Sums of squares for a spin-½ chain with YY, X and Z terms

Each site n ∈ ℤ has a spin ½, with Pauli matrices Xₙ, Yₙ, Zₙ, and

H = Σₙ [−YₙYₙ₊₁ + 0.5 Xₙ − Zₙ].

Bound the ground-state energy per site, e, by writing H as a constant plus squares.

Bounds are rounded outwards (lower ones down, upper ones up), but values after ≈ are rounded to the nearest. Gaps come from the printed numbers.

Term by term, e ≥ −2.5. Anticommuting terms do better: (−Y₁Y₂ + 0.5X₁ − Z₁)² = 2.25, so e ≥ −1.5.

A square A†A has a nonnegative mean, and a Pauli string's lies in [−1, 1]. Write ≃ for equality once summed over translates.
A = 3Y₁ + 6iX₂ − 9Y₂ + 3iZ₂ + 3Y₃ + Y₄ has A†A = 145 + 54X₂ − 108Z₂ − 54Y₁Y₂ − 54Y₂Y₃ + 6Y₃Y₄ + 18Y₁Y₃ − 18Y₂Y₄ + 6Y₁Y₄ ≃ 145 + 54X₁ − 108Z₁ − 102Y₁Y₂ + 6Y₁Y₄.
The summand of H is then ≃ (1/108) A†A − 145/108 − (1/18) Y₁Y₂ − (1/18) Y₁Y₄, so e ≥ −145/108 − 1/18 − 1/18 = −157/108 ≈ −1.4537.

A better choice:
B = 10 + 3X₃ − 6Z₃ + iY₁X₂ − 4Y₂Y₃ − 3Y₃Y₄ has B†B = 171 + 60X₃ − 120Z₃ − 80Y₂Y₃ − 60Y₃Y₄ + 24Y₂Y₄ − 8Y₁Z₂Y₃ ≃ 171 + 60X₁ − 120Z₁ − 140Y₁Y₂ + 24Y₁Y₃ − 8Y₁Z₂Y₃.
C = 2 − iY₁X₂ + 4iX₂Y₃ − 5Y₂Y₃ + 2iZ₂Y₃ + 2Y₃Y₄ has C†C = 54 + 20X₂ − 40Z₂ − 20Y₂Y₃ + 8Y₃Y₄ − 8Y₁Y₃ − 20Y₂Y₄ + 10Y₁Z₂Y₃ ≃ 54 + 20X₁ − 40Z₁ − 12Y₁Y₂ − 28Y₁Y₃ + 10Y₁Z₂Y₃.
The summand of H is then ≃ (1/152) B†B + (1/190) C†C − 1071/760 − (3/190) Y₁Y₂ − (1/95) Y₁Y₃, so e ≥ −1071/760 − 3/190 − 1/95 = −1091/760 ≈ −1.4355.

Matrix-product states of bond dimension χ give e ≤ −1.3549 (χ = 2) and −1.3562 (χ = 4 to 32). From its unrounded means, the best has ⟨B†B⟩ = 5.79 and ⟨C†C⟩ = 5.104. With their weights these contribute 0.0381 + 0.0269 = 0.0650 to its excess of about 0.0793 over −1091/760, and the leftover strings the rest. The best product state found has −1.3125, which puts the correlation energy at about 0.0437. Gaps to −1.3562 below are fractions of that.

A semidefinite program finds the best squares built from all strings, of limited length, in a window of sites, with leftover terms of H bounded by their size:

most factors | most sites spanned | window | strings | e ≥ | gap | time
1 | 1 | 4 | 13 | −1.410 | 123% | 0.01 s
1 | 1 | 12 | 37 | −1.388 | 73% | 0.02 s
2 | 2 | 4 | 40 | −1.388 | 73% | 0.02 s
2 | 2 | 10 | 112 | −1.3641 | 18% | 0.3 s
2 | 3 | 6 | 100 | −1.369 | 29% | 0.2 s
3 | 3 | 4 | 112 | −1.388 | 73% | 0.1 s
3 | 3 | 6 | 208 | −1.369 | 29% | 2 s
2 | 3 | 10 | 184 | −1.3607 | 10% | 2 s

So −1.3607 ≤ e ≤ −1.3562. The lower bound comes from the row (2, 3, 10), by a separate certificate that is not printed. The row (2, 2, 10) falls from −1.3641 to −1.368 when the squares may not use Xₙ anywhere, −1.368 without Yₙ, −1.3651 without Zₙ, −1.3647 without YₙXₙ₊₁, −1.3647 without XₙYₙ₊₁, −1.3647 without the identity, −1.3646 without YₙYₙ₊₁ and −1.3646 without ZₙYₙ₊₁. Other strings, which it uses no more than these, were not tested.

uncertified mean | best row's optimum | trial state
YₙYₙ₊₁ | 0.546 | 0.517
Xₙ | −0.326 | −0.336
Zₙ | 0.651 | 0.671
YₙYₙ₊₂ | 0.424 | 0.370
YₙZₙ₊₁Yₙ₊₂ | 0.155 | 0.121